Certifying the spin gap of sesquifulvalene in the Hubbard model

The molecule is C₁₂H₁₀, with the SMILES C1=CC=CC(=C2C=CC=C2)C=C1. Its 12 carbons, numbered in that order, have one π orbital each, and the 13 bonds are 1–2–…–10, 11–12, 1–12, 5–11 and 6–10. The Hamiltonian is H = −t Σ hᵢⱼ + U Σ nᵢ↑nᵢ↓, where hᵢⱼ = Σσ (c†ᵢσ cⱼσ + h.c.) hops along a bond. Here t = 1 and U = 2, so energies are in units of t.

For 12 π electrons in this finite lattice model, E(S) is the lowest energy with total spin S. Which spin lies lowest, and by how much?

Bounds are rounded outwards (lower ones down, upper ones up). Gaps and percentages come from the rounded numbers.

The Hückel levels are −2.2835, −1.8930, −1.3535, −1.2470, −0.6180, −0.5702, 0.4450, 0.4731, 1.4653, 1.6180, 1.8019 and 2.1619, so 12 free electrons close a shell below a gap of 1.0152. Atom by atom, the frontier orbitals are (0.23, 0.23, −0.10, −0.28, −0.06, 0.53, 0.18, −0.43, −0.43, 0.18, −0.28, −0.10) at −0.5702 and (0.42, −0.42, −0.23, 0.52, 0, 0, 0, 0, 0, 0, −0.52, 0.23) at 0.4450. The odd ring on atoms 6, 7, 8, 9 and 10 puts the graph outside Lieb's theorem. The table has the first four of the seven possible spins.

S | multiplets | free electrons | E(S) ≤ (Lanczos vector)
0 | 226,512 | −15.93 | −10.574
1 | 382,239 | −14.92 | −9.980
2 | 196,625 | −13.82 | −9.082
3 | 44,044 | −11.11 | −7.315

The trial states suggest Δ = E(1) − E(0) ≈ 0.594, but a positive lower bound on Δ needs a lower bound on E(1) above −10.574. We minimize ⟨H⟩ over moments for which ⟨A†B⟩ is a positive semidefinite matrix, and verify the dual solution in interval arithmetic. The sector enters as ⟨A†Z⟩ = 0 for Z = Σnᵢ − 12 and the total Sᶻ − S and S⁺, which annihilate a multiplet's top state. Moments are averaged over the four permutations of the atoms that preserve H. Rung 0 draws A and B from 1, cᵢσ, nᵢ, nᵢ↑nᵢ↓, cᵢ↑cᵢ↓ and the spins Sᵢ, and each later rung adds a family, all together with adjoints, spin-rotated images and i ↔ j.

rung | added | moments | seconds | E(0) ≥ | E(1) ≥ | Δ ≥ | Δ ≤
0 | – | 219 and 396 | 0.5 | −15.367 | −14.881 | −4.307 | 5.387
1 | nᵢ↓cᵢ↑ on the 12 atoms | 304 and 566 | 0.8 | −11.246 | −10.792 | −0.218 | 1.266
2 | Sᶻᵢcⱼ↑ + S⁻ᵢcⱼ↓ on the 13 bonds | 625 and 1231 | 3.7 | −10.869 | −10.404 | 0.170 | 0.889
3 | Sᶻᵢcₖ↑ + S⁻ᵢcₖ↓ on the 16 pairs i, k two bonds apart | 1259 and 2638 | 19 | −10.714 | −10.291 | 0.283 | 0.734
4 | nᵢcⱼ↑ on the 13 bonds | 1959 and 4077 | 59 | −10.697 | −10.263 | 0.311 | 0.717

Rung 2 is the first to prove Δ > 0, and the last bracket is 68% as wide as the expected gap. For the other spins, rung 1 without the condition on S⁺ gives E(S) ≥ −9.726 for all S ≥ 2. So the ground state is a singlet, and these bounds put every other spin at least 0.311 higher. The differences of each rung's two lower bounds, 0.454, 0.465, 0.423 and 0.434 from rung 1 on, are only estimates. At rung 2, a rotation-invariant mixture with only ⟨S²⟩ ≥ 2 has 625 moments and gives E(1) ≥ −10.870, a loss of 0.466. Keeping Sᶻ = 1 but dropping the condition on S⁺ gives −10.405, a loss of 0.001.

Some uncertified moments at rung 4, beside the symmetry-averaged trial states', are:

moment | S = 0, optimum | S = 0, trial | S = 1, optimum | S = 1, trial
⟨Sᶻ₁⟩ | 0.000 | 0.000 | 0.086 | 0.131
⟨Sᶻ₃⟩ | 0.000 | 0.000 | 0.045 | −0.013
⟨Sᶻ₄⟩ | 0.000 | 0.000 | 0.122 | 0.236
⟨Sᶻ₅⟩ | 0.000 | 0.000 | 0.034 | −0.064
⟨Sᶻ₆⟩ | 0.000 | 0.000 | 0.059 | 0.191
⟨Sᶻ₇⟩ | 0.000 | 0.000 | 0.119 | −0.022
⟨Sᶻ₈⟩ | 0.000 | 0.000 | 0.081 | 0.104
⟨h₁₂⟩ | 1.312 | 1.336 | 1.077 | 0.773
⟨h₁,₁₂⟩ | 1.095 | 1.089 | 1.183 | 1.422
⟨h₃₄⟩ | 1.341 | 1.366 | 1.141 | 0.967
⟨h₄₅⟩ | 0.991 | 0.997 | 0.999 | 1.030
⟨h₅₆⟩ | 1.065 | 1.057 | 0.966 | 0.986
⟨h₆₇⟩ | 0.978 | 0.992 | 0.969 | 0.850
⟨h₇₈⟩ | 1.376 | 1.393 | 1.124 | 1.490
⟨h₈₉⟩ | 1.050 | 1.062 | 1.111 | 0.742
electrons per orbital at −0.6180 | 1.898 | 1.936 | 1.462 | 1.898
electrons per orbital at −0.5702 | 1.829 | 1.895 | 1.497 | 1.023
electrons per orbital at 0.4450 | 0.131 | 0.078 | 0.638 | 0.986
electrons per orbital at 0.4731 | 0.162 | 0.101 | 0.417 | 0.112

For other values of U the first rungs give these lower bounds on Δ.

U | E(0) ≤ | E(1) ≤ | difference | rung 1 | rung 2
1 | −13.060 | −12.228 | 0.832 | 0.474 | 0.642
4 | −7.049 | −6.809 | 0.240 | −1.086 | −0.443
8 | −3.999 | −3.877 | 0.122 | −1.126 | −0.471
16 | −2.080 | −2.017 | 0.063 | −0.688 | −0.273